Young-diagram inequalities for an SU(4) strip with three sites, three pentagons and two hexagons per cell

For each n ∈ ℤ, the sites aₙ, bₙ and cₙ have four states (colours), P swaps two sites, and

H = Σₙ [P(aₙ, bₙ) + P(cₙ, aₙ₊₂) + P(aₙ, aₙ₊₁) + P(bₙ, cₙ) + P(bₙ, cₙ₊₁)].

Bound the ground-state energy per cell, e, in exact rationals.

Bounds are rounded outwards (lower ones down, upper ones up), but values after ≈ are rounded to the nearest. The gap and percentages come from the printed bounds.

Averaged over n, let x = ⟨P(aₙ, bₙ) + P(cₙ, aₙ₊₂)⟩/2, y = ⟨P(aₙ, aₙ₊₁)⟩, z = ⟨P(bₙ, cₙ)⟩ and u = ⟨P(bₙ, cₙ₊₁)⟩, so that e = 2x + y + z + u. A block here is two groups of sites, with one coupling inside each and one between them. The sum P(A) of all swaps in a group equals Σ(column − row) over the boxes of its Young diagram, which has at most four rows and is written by row lengths. The swaps across are P(A; B) = P(A ∪ B) − P(A) − P(B), and α⊗β → γ gives the diagrams of A, B and A ∪ B. A block's lowest level, averaged over its images under the lattice's symmetries, is a linear inequality on the means, and a linear program combines these.

Single bonds give x ≥ −1, y ≥ −1, z ≥ −1 and u ≥ −1, so e ≥ −2 − 1 − 1 − 1 = −5. Such blocks of three or four gain nothing in x, y, z and u alone.

Blocks of five sites:
- P(c₁, a₂, b₃, a₄; a₃) is least for [211]⊗[1] → [2111], at −5 + 2 = −3, so x + y ≥ −3/2 (the last optimum had −2).
Then e = x + (x + y) + z + u ≥ −1 − 3/2 − 1 − 1 = −9/2 = −4.5. An optimal point is x = −1, y = −1/2, z = −1, u = −1. Such blocks of six gain nothing in x, y, z and u alone.

Bring in the uncoupled p = ⟨P(aₙ, cₙ) + P(bₙ, aₙ₊₂)⟩/2, which must cancel in the end:
- P(c₁, a₂, b₃, c₃, a₄; a₃) is least for [221]⊗[1] → [2211], at −5 + 2 = −3, tied with [311]⊗[1] → [3111], so 2x + 2y + p ≥ −3.
- 2P(a₁, c₁; b₁) − P(a₁, c₁) is least for [11]⊗[1] → [111], at 2(−3 + 1) − (−1) = −3, tied with [2]⊗[1] → [21], so 2x + 2z − p ≥ −3.
Then e = (1/2)(2x + 2y + p) + (1/2)(2x + 2z − p) + u ≥ −3/2 − 3/2 − 1 = −4. An optimal point is x = −1, y = −1/3, z = −2/3, u = −1, p = −1/3.

Bring in the uncoupled q = ⟨P(bₙ, bₙ₊₁) + P(cₙ, cₙ₊₁)⟩/2 and r = ⟨P(aₙ, cₙ₊₁) + P(bₙ, aₙ₊₃)⟩/2, which must cancel in the end:
- 2P(a₁, b₂, c₃; a₂, c₂) − P(a₂, c₂) is least for [111]⊗[2] → [2111], at 2(−5 + 3 − 1) − 1 = −7, tied with [21]⊗[11] → [2111] and [21]⊗[2] → [221], so 2x + 2y + 2z − p + 2q + 4r ≥ −7.
- 3P(a₁, c₁, c₂; b₁) − P(a₁, c₁, c₂) is least for [111]⊗[1] → [1111], at 3(−6 + 3) − (−3) = −6, tied with [21]⊗[1] → [211] and [3]⊗[1] → [31], so 3x + 3z + 3u − p − q − r ≥ −6.
- P(b₁, a₂, c₃, a₄; b₂, c₂) is least for [211]⊗[2] → [2211], at −5 + 2 − 1 = −4, tied with [22]⊗[11] → [2211], [22]⊗[2] → [222] and [31]⊗[11] → [3111], so x + u + p + q ≥ −2.
Then e = (3/7)(x + y) + (1/14)(2x + 2y + 2z − p + 2q + 4r) + (3/14)(2x + 2y + p) + (2/7)(3x + 3z + 3u − p − q − r) + (1/7)(x + u + p + q) ≥ −9/14 − 1/2 − 9/14 − 12/7 − 2/7 = −53/14 ≈ −3.7857. An optimal point is x = −1, y = −1/2, z = −1/2, u = −11/14, p = 0, q = −3/14, r = −9/14.

All two-group blocks of up to six among nine consecutive sites (ordered a₁, b₁, c₁, a₂, …), with 17 unknowns, give e ≥ −3.6583 from 14 inequalities, a separate certificate that is not printed. The uncoupled p, q and r were picked with hindsight, by trying subsets of the means in this program's certificate.

From above, take products of antisymmetrized blocks. A swap is −1 inside one, and between blocks its mean is the chance of equal colours. Periods of 1, 2, 3 and 4 cells were searched.
- Single sites, repeated every two cells: give colour 1 to a₁, b₂, colour 2 to b₁, a₂ and colour 3 to c₁, c₂. Then x = 0, y = 0, z = 0 and u = 0, so e ≤ 0.
- Pairs, repeated every three cells: antisymmetrize b₁c₂ in colours {1, 2}, a₂a₃ in colours {1, 2}, b₂c₃ in colours {3, 4} and b₃c₄ in colours {3, 4}; give colour 3 to a₁. Then x = 0, y = (2×0 − 1)/3 = −1/3, z = (2×0 + 1/2)/3 = 1/6 and u = −1, so e ≤ −7/6 ≈ −1.1667.
- Up to four sites, repeated every four cells: antisymmetrize a₁b₁c₁a₂ in a singlet, b₂c₂b₃c₃ in a singlet and a₃a₄b₄c₄ in a singlet. Then x = (−2×1 + 6×1/4)/8 = −1/16, y = (−2×1 + 2×1/4)/4 = −3/8, z = −1 and u = (3×1/4 − 1)/4 = −1/16, so e ≤ −25/16 = −1.5625.

Numerically, weighted clusters of 8 sites certify e ≥ −3.658 (0.4 s for the best cluster tried), and a matrix-product state of bond dimension 32 certifies e ≤ −2.309 (29 s). The gap between the rational bounds −3.6583 (from all two-group blocks) and −25/16 is 2.10, about 59% of the best upper bound's depth below the infinite-temperature energy of 1.25.

The matrix-product state has x = −0.455, y = −0.341, z = −0.719, u = −0.339, p = −0.033, q = 0.133 and r = 0.176 (uncertified).